Quantum Max Cut on a graph with 12 vertices and 20 edges

On 12 qubits, hᵢⱼ = (1 − SWAPᵢⱼ)/2 projects on a singlet. Bound the top eigenvalue λ of Σ hᵢⱼ over the 20 edges 1–2, 1–8, 1–9, 2–3, 2–4, 3–4, 3–10, 3–12, 4–5, 4–6, 5–6, 5–8, 6–7, 7–8, 7–12, 8–9, 9–10, 9–11, 10–11, 11–12.

Bounds are rounded outwards (lower ones down, upper ones up). Percentages come from the printed bounds, and the share of λ that the matching achieves is rounded down.

Any state's score bounds λ from below. A maximum cut, {1,4,6,8,10,12} | {2,3,5,7,9,11}, misses 1–8, 2–3, 4–6, 9–11, and scores 16/2 as a product state. Singlets on the matching 1–2, 3–12, 4–5, 6–7, 8–9, 10–11 leave 1/4 on the other edges, and score 6 + 14/4 = 9.5.

From above, a star of d edges has Σh ≤ (d+1)/2, so the positive parts of 2⟨h⟩ − 1 form a fractional matching. Its dual, yᵢ + yⱼ ≥ 1 with y = 1/2 on every vertex, gives λ ≤ (20 + 6)/2 = 13.

Squares of Hermitian operators are nonnegative, and expand by h² = h and {hᵢⱼ, hᵢₖ} = (hᵢⱼ + hᵢₖ − hⱼₖ)/2. Images are under (1 2)(3 8)(4 9)(5 10)(6 11)(7 12).
  (5 − 3(h₁,₂ + h₁,₉) − h₁,₈)² = 25 − 15(h₁,₂ + h₁,₉) − 6h₁,₈ − 1.5(h₂,₈ + h₈,₉) − 4.5h₂,₉, weight 22, 2 images
  (10 − 2h₁,₈ − 7h₅,₈ − 3(h₇,₈ + h₈,₉))² = 100 − 23h₁,₈ − 63h₅,₈ − 33(h₇,₈ + h₈,₉) − 7h₁,₅ − 3(h₁,₇ + h₁,₉) − 10.5(h₅,₇ + h₅,₉) − 4.5h₇,₉, weight 10, 2 images
  (9 − 3(h₃,₁₂ + h₇,₁₂) − 7h₁₁,₁₂)² = 81 − 30(h₃,₁₂ + h₇,₁₂) − 56h₁₁,₁₂ − 4.5h₃,₇ − 10.5(h₃,₁₁ + h₇,₁₁), weight 11, 2 images
  (3 − 2(h₁,₈ + h₁,₉ + h₈,₉))² = 9 − 6(h₁,₈ + h₁,₉ + h₈,₉), weight 50, 2 images
  (3 − 2(h₄,₅ + h₄,₆ + h₅,₆))² = 9 − 6(h₄,₅ + h₄,₆ + h₅,₆), weight 110, 2 images
The weighted sum is ≥ 0, with constant 2×22×25 + 2×10×100 + 2×11×81 + 2×50×9 + 2×110×9 = 7762. Dropping non-edges, each coefficient of −h should reach 660:
  1–2: 2×22×15 = 660
  1–8, 2–3: 22×6 + 10×23 + 50×6 = 662
  1–9, 2–4: 22×15 + 10×3 + 50×6 = 660
  3–4, 8–9: 22×1.5 + 10×33 + 50×6 = 663
  3–10, 5–8: 10×63 = 630, short by 30 each
  3–12, 7–8: 10×33 + 11×30 = 660
  4–5, 9–10: 110×6 = 660
  4–6, 9–11: 110×6 = 660
  5–6, 10–11: 110×6 = 660
  6–7, 11–12: 11×56 = 616, short by 44 each
  7–12: 2×11×30 = 660
Since h ≤ 1, λ ≤ (7762 + 148)/660 < 11.9849.

Diagonalization certifies 10.9434 ≤ λ ≤ 10.9435. Measured from the lower end, the stars are 19% off and these squares 9.5%. At level k of a hierarchy, a semidefinite program finds the best sum of squares of degree-k polynomials in Paulis or swaps:
  Pauli level 1 (36 moments): λ ≤ 15.2721, 40% off
  swap level 1 (801 moments, 0.3 s): λ ≤ 11.2631, 2.9% off
  Pauli level 2 (801 moments, 0.9 s): λ ≤ 11.0703, 1.2% off

Uncertified ⟨h⟩ at swap level 1 (in brackets, the top eigenstate), for one edge of each symmetry class: 0.76 (0.73) on 1–2, 0.35 (0.26) on 1–8, 0.62 (0.69) on 1–9, 0.50 (0.44) on 3–4, 0.75 (0.74) on 3–10, 0.55 (0.62) on 3–12, 0.48 (0.43) on 4–5, 0.42 (0.28) on 4–6, 0.54 (0.64) on 5–6, 0.76 (0.77) on 6–7, 0.57 (0.47) on 7–12. The relaxation puts 4.025 on the 10 pairs within {3,9,10,11,12}, where a total spin ≥ 1/2 allows (5 − 1)(5 + 3)/8 = 4. That constraint with its symmetry images gives 11.2600, closing 1% of the gap.

Total spin 6 scores 0. For each lower total spin S, the top eigenvalue, and its bound from swap level 1 with ⟨hS²⟩ = S(S+1)⟨h⟩ imposed:
  S = 5, irrep [11,1], dimension 12 − 1 = 11: 3; bound 3.147
  S = 4, irrep [10,2], dimension 66 − 12 = 54: 5.748; bound 6.054
  S = 3, irrep [9,3], dimension 220 − 66 = 154: 7.807; bound 8.258
  S = 2, irrep [8,4], dimension 495 − 220 = 275: 9.420; bound 9.855
  S = 1, irrep [7,5], dimension 792 − 495 = 297: 10.496; bound 10.907
  S = 0, irrep [6,6], dimension 924 − 792 = 132: 10.943; bound 11.255
Only S = 0 has a bound reaching λ.

By the printed squares alone, the matching achieves 9.5/11.9849 ≥ 79.2% of λ.